Ground-state bootstrap of a Fermi–Pasta–Ulam–Tsingou chain with fixed ends

On the whole of ℝ², with ħ = 1, H = ½(p_x² + p_y²) + V and
  V = −[x² + (y − x)² + y²] + 0.5[x³ + (y − x)³ − y³] + 0.25[x⁴ + (y − x)⁴ + y⁴] + 2y².
Bound the ground energy E₀ on both sides.

Bounds, including derived ones, are rounded outwards (lower ones down, upper ones up). Widths and growth factors come from the printed numbers, and keep two significant digits.

Expanded, V = 0.5x⁴ − x³y + 1.5x²y² − xy³ + 0.5y⁴ + 1.5x²y − 1.5xy² − 2x² + 2xy. The partial derivatives of V are
  V_x = 2x³ − 3x²y + 3xy² − y³ + 3xy − 1.5y² − 4x + 2y
  V_y = −x³ + 3x²y − 3xy² + 2y³ + 1.5x² − 3xy + 2x
Stationarity, ⟨[H, O]⟩ = 0, gives
  O = xp_x: ⟨p_x²⟩ = 2⟨x⁴⟩ − 3⟨x³y⟩ + 3⟨x²y²⟩ − ⟨xy³⟩ + 3⟨x²y⟩ − 1.5⟨xy²⟩ − 4⟨x²⟩ + 2⟨xy⟩
  O = yp_y: ⟨p_y²⟩ = −⟨x³y⟩ + 3⟨x²y²⟩ − 3⟨xy³⟩ + 2⟨y⁴⟩ + 1.5⟨x²y⟩ − 3⟨xy²⟩ + 2⟨xy⟩
  O = p_x: 2⟨x³⟩ − 3⟨x²y⟩ + 3⟨xy²⟩ − ⟨y³⟩ + 3⟨xy⟩ − 1.5⟨y²⟩ − 4⟨x⟩ + 2⟨y⟩ = 0
  O = p_y: −⟨x³⟩ + 3⟨x²y⟩ − 3⟨xy²⟩ + 2⟨y³⟩ + 1.5⟨x²⟩ − 3⟨xy⟩ + 2⟨x⟩ = 0
So E₀ = ⟨ε⟩, with ε = 1.5x⁴ − 3x³y + 4.5x²y² − 3xy³ + 1.5y⁴ + 3.75x²y − 3.75xy² − 4x² + 4xy.

Every state has ⟨O†O⟩ ≥ 0, and the ground state also has ⟨O†[H, O]⟩ ≥ 0, as O cannot lower its energy. For O = ∂_x + W, with a polynomial W, these are ⟨P⟩ ≥ 0 and ⟨N⟩ ≥ 0, where
  P = xV_x + W² − W_x, N = ½V_xx − 2WV_x + 0.5|∇W|², and likewise in the other variables.

From below:
  O = ∂_x − 0.2 + 0.5x − 0.1y + 0.1x² + 0.5xy − 0.2y²: P₁ = 2.01x⁴ − 2.9x³y + 3.21x²y² − 1.2xy³ + 0.04y⁴ + 0.1x³ + 3.48x²y − 1.8xy² + 0.04y³ − 3.79x² + 1.7xy + 0.09y² − 0.4x − 0.46y − 0.46
  O = ∂_y + 0.7 + 2y + 0.2x² − 0.2xy − 0.3y²: P₂ = 0.04x⁴ − 1.08x³y + 2.92x²y² − 2.88xy³ + 2.09y⁴ + 2.3x²y − 3.8xy² − 1.2y³ + 0.28x² + 1.72xy + 3.58y² + 0.2x + 3.4y − 1.51
  ε − 0.5P₁ − 0.5P₂ = 0.475x⁴ − 1.01x³y + 1.435x²y² − 0.96xy³ + 0.435y⁴ − 0.05x³ + 0.86x²y − 0.95xy² + 0.58y³ − 2.245x² + 2.29xy − 1.835y² + 0.1x − 1.47y + 0.985
This equals −2.03 + vᵀGv, where the positive pivots of G's Gaussian elimination show that it is a sum of squares:
  v = (y², xy, x², y, x, 1), G = [0.435, −0.48, 0.406, 0.29, −0.0679, −1.07; −0.48, 0.623, −0.505, −0.4071, 0.106, 1.22; 0.406, −0.505, 0.475, 0.324, −0.025, −1.16; 0.29, −0.4071, 0.324, 0.305, −0.075, −0.735; −0.0679, 0.106, −0.025, −0.075, 0.075, 0.05; −1.07, 1.22, −1.16, −0.735, 0.05, 3.015], pivots ≈ 0.44, 0.093, 0.061, 0.030, 3.4×10⁻⁴, 0.047
Hence E₀ ≥ −2.03.

Give weight 1 to x and y and weight 2 to each momentum. Both conditions, for all O up to a total weight, and stationarity, for products of two such O, form a semidefinite program in the moments. Its least and greatest ⟨H⟩ bound E₀, and its duals are checked exactly. The width between the bounds is relative to the zero-point energy, E₀ − min V ≈ 2.73.

constraints | free moments | lower | upper | width | seconds
⟨V⟩ with position moments only | 14 | −3.1685 | none | — | 0.02
weight 2, without ⟨O†[H, O]⟩ ≥ 0 | 11 | −1.86 | none | — | 0.02
weight 2 (8 operators) | 15 | −1.86 | 0.51 | 0.87 | 0.03
weight 3 (16 operators) | 33 | −0.55 | 0.11 | 0.24 | 0.08
weight 4 (30 operators) | 50 | −0.4426 | −0.22 | 0.082 | 0.5
weight 5 (50 operators) | 83 | −0.440656 | −0.390 | 0.019 | 2
weight 6 (80 operators) | 113 | −0.44062446 | −0.440602 | 8.2×10⁻⁶ | 10
weight 7 (120 operators) | 165 | −0.44062415 | −0.44062412 | 1.1×10⁻⁸ | 62

Trial states give E₀ ≤ −0.393 (Hartree product) and E₀ ≤ −0.44062413 (44 oscillator states a variable). The bootstrap's upper bound passes the first at weight 6.

With constraints left out at weight 5, each bound's distance from the opposite end of the best interval, [−0.44062415, −0.44062413], grows by the factor in brackets:

restriction | lower | upper
momenta appear in no product | −0.63 (×5900) | 0.28 (×14)
no product of two momenta | −0.4420 (×43) | −0.22 (×4.4)
no O above weight 2 mixes variables | −0.498 (×1800) | −0.16 (×5.5)
⟨O†[H, O]⟩ ≥ 0 only to weight 4, stationarity kept | −0.4426 (×62) | −0.22 (×4.4)
⟨O†O⟩ only to weight 4 | −0.44102 (×12) | −0.23 (×4.2)

The same constraints bound other means. The further columns are uncertified.

mean of | certified at weight 5 | a loose optimum at weight 2, without ⟨O†[H, O]⟩ ≥ 0 | Hartree product state
x | [0.27, 0.86] | −0.26 | 1.01
y | [−0.439, −0.419] | −0.54 | −0.42
x² | [1.39, 1.71] | 2.53 | 1.34
y² | [0.4125, 0.4223] | 0.53 | 0.40
xy | [−0.36, −0.05] | 0.17 | −0.42
x⁴ | [3.0, 4.8] | 7.39 | 2.74
p_x² | [1.025, 1.062] | 0.12 | 1.14

The covariance of x and y is in [−0.25, 0.33], which leaves its sign open. The variance of x is at least 0.65, so the dipole sum rule makes its polarizability at least 4 × 0.65² ≥ 1.690. The harmonic approximation min V + ½Σω, with min V ≈ −3.168 and ω ≈ 2.45, 3.66, gives −0.113, which is provably too high.